Order of two Bloch levels at Γ in a hexagonal lattice with plane group p3m1

A particle in the infinite continuum has H = −∇² + V, with

V = −0.4 C₁ + 0.5 C₂ + 0.3 C₃ − 0.3 C₄
C₁ = cos x + cos y + cos(x − y)
C₂ = sin x − sin y − sin(x − y)
C₃ = cos 2x + cos 2y + cos(2x − 2y)
C₄ = sin 2x − sin 2y − sin(2x − 2y)

The coordinates are the phases bᵢ·r of the cell's reciprocal basis, so ∇² = ∂x² + ∂x∂y + ∂y², with energies in units of ħ²b₁²/2m. Reciprocal vectors G = (h, j) have integer entries, and |G|² = h² + hj + j².

At Bloch vector k = (0, 0), sector A is even under (x, y) → (−x + y, y) and (−y, −x). Sector B is odd under (−x + y, y) and (x, x − y). Bound their lowest levels, E_A and E_B, and Δ = E_B − E_A.

Bounds are rounded outwards (lower ones down, upper ones up), and each term in a sum's upper bound is rounded up. Percentages and bounds on Δ come from the printed numbers.

Term by term V ≥ −(0.4×3 + 0.5×3 + 0.3×3 + 0.3×3) = −4.5, and subdividing the cell proves V ≥ v = −1.93.

Sector A has symmetrized waves of kinetic energy 0, 1, 1, …, of which five are needed.

function | kinetic energy t | mean square
f₁ = 1 | 0 | 1
f₂ = cos x + cos y + cos(x − y) | 1 | 3/2
f₃ = sin x − sin y − sin(x − y) | 1 | 3/2
f₄ = cos 2x + cos 2y + cos(2x − 2y) | 4 | 3/2
f₅ = sin 2x − sin 2y − sin(2x − 2y) | 4 | 3/2

C₁f₁ = f₂
C₂f₁ = f₃
C₃f₁ = f₄
C₄f₁ = f₅
Vf₁ = −0.4 f₂ + 0.5 f₃ + 0.3 f₄ − 0.3 f₅

So f₁ has energy θ = 0, and squared couplings (after normalization) w₂ = 0.4²×(3/2) = 0.24, w₃ = 0.5²×(3/2) = 0.375, w₄ = 0.3²×(3/2) = 0.135 and w₅ = 0.3²×(3/2) = 0.135. W = V − v is nonnegative with mean 1.93 in f₁, so Cauchy–Schwarz gives W ≥ |Wf₁⟩⟨Wf₁|/⟨f₁, Wf₁⟩ (Aronszajn). This rank-one term lifts the lowest level of −∇² + v from −1.93 to at least E, for any E between that and the next level, −0.93, at which Σ w/(t + v − E) ≤ 1.93²/(E + 1.93) − 1.93. At E = −1.16 the left side is 0.615/0.23 + 0.27/3.23 ≤ 2.674 + 0.084 = 2.758 and the right is at least 2.907, so E_A ≥ −1.16. V averages 0.25 in f₃, so f₁ + u f₃ has energy (1.5 u + 1.875 u²)/(1 + 1.5 u²), and u = −0.33 gives E_A ≤ −0.24.

Sector B starts at t = 3, 7, 7, …, of which five are needed.

function | t | mean square
g₁ = sin(2x − y) − sin(x − 2y) − sin(x + y) | 3 | 3/2
g₂ = cos(3x − 2y) − cos(3x − y) − cos(2x − 3y) + cos(2x + y) + cos(x − 3y) − cos(x + 2y) | 7 | 3
g₃ = sin(3x − 2y) + sin(3x − y) − sin(2x − 3y) − sin(2x + y) − sin(x − 3y) − sin(x + 2y) | 7 | 3
g₄ = cos(4x − 3y) − cos(4x − y) − cos(3x − 4y) + cos(3x + y) + cos(x − 4y) − cos(x + 3y) | 13 | 3
g₅ = sin(4x − 3y) + sin(4x − y) − sin(3x − 4y) − sin(3x + y) − sin(x − 4y) − sin(x + 3y) | 13 | 3

C₁g₁ = (1/2) g₃
C₂g₁ = (1/2) g₂
C₃g₁ = −(1/2) g₃ + (1/2) g₅
C₄g₁ = (1/2) g₂ + (1/2) g₄
Vg₁ = 0.1 g₂ − 0.35 g₃ − 0.15 g₄ + 0.15 g₅

Here θ = 3, and w₂ = 0.1²×2 = 0.02, w₃ = 0.35²×2 = 0.245, w₄ = 0.15²×2 = 0.045 and w₅ = 0.15²×2 = 0.045. Now W has mean 1.93, and E = 2.87 lies between 1.07 and 5.07. The sum is 0.265/2.2 + 0.09/8.2 ≤ 0.121 + 0.011 = 0.132, against 1.93²/1.8 − 1.93 ≥ 0.139, so E_B ≥ 2.87. V averages −0.2 in g₃, so g₁ + u g₃ has energy (3 − 1.4 u + 13.6 u²)/(1 + 2 u²), and u = 0.091 gives E_B ≤ 2.94.

So far 3.11 ≤ Δ ≤ 4.1, which already puts A lower. Now let P project on a sector's n functions of least kinetic energy, listed above or not. Ritz's upper bound ignores the rest. Schur's lower bound keeps the couplings to them, but lowers V to −1.93 among them. Aronszajn's lowers W = V + 1.93 ≥ 0 to WP(PWP)⁻¹PW, and also bounds the second level, which Temple's inequality needs.

sector | n | Ritz (upper) | Schur | Aronszajn | Temple | (upper − best lower)/splitting | time
A | 1 | 0.00 | −1.40 | −1.16 | no bound | 35% | 4 ms
A | 3 | −0.31 | −0.45 | −0.42 | −0.86 | 3.3% | 3 ms
A | 8 | −0.3764 | −0.3784 | −0.3783 | −0.4025 | 0.057% | 3 ms
A | 19 | −0.37800172 | −0.37800223 | −0.37800223 | −0.37802282 | 1.5×10⁻⁵% | 4 ms
B | 1 | 3.00 | 2.86 | 2.87 | 2.82 | 3.9% | 3 ms
B | 3 | 2.9339 | 2.9255 | 2.9255 | 2.9157 | 0.25% | 3 ms
B | 8 | 2.927007 | 2.926921 | 2.926922 | 2.926634 | 0.0026% | 2 ms
B | 19 | 2.92693046 | 2.92693045 | 2.92693045 | 2.92693039 | 3.0×10⁻⁷% | 3 ms

Hence 3.30493217 ≤ Δ ≤ 3.30493269, and A is lower. Among all the levels at this k (uncertified), E_A is band 1 and E_B is band 11.

First-order perturbation theory gives Δ = 3. Second order gives 0 − 0.615/1 − 0.27/4 ≈ −0.68250 for A, which is provably too low, by about 9.2% of |Δ|. For B it gives 3 − 0.265/4 − 0.09/10 ≈ 2.92475, which is provably too low, by about 0.066% of |Δ|.

Against E_A ≈ −0.378002, at n = 8 the Ritz value, −0.376486, is 0.001516 too high and the Schur bound, −0.378329, is 0.000327 too low. The omitted part of the state has mean kinetic energy 9.6 and mean potential −0.3 (uncertified), where the bound assumes −1.93. Giving every omitted function the least of their kinetic energies, 9, makes the Schur bound −0.378501, which multiplies its error by 1.5. Using the floor −4.5 instead makes the Schur bound −0.379235, which multiplies its error by 3.8.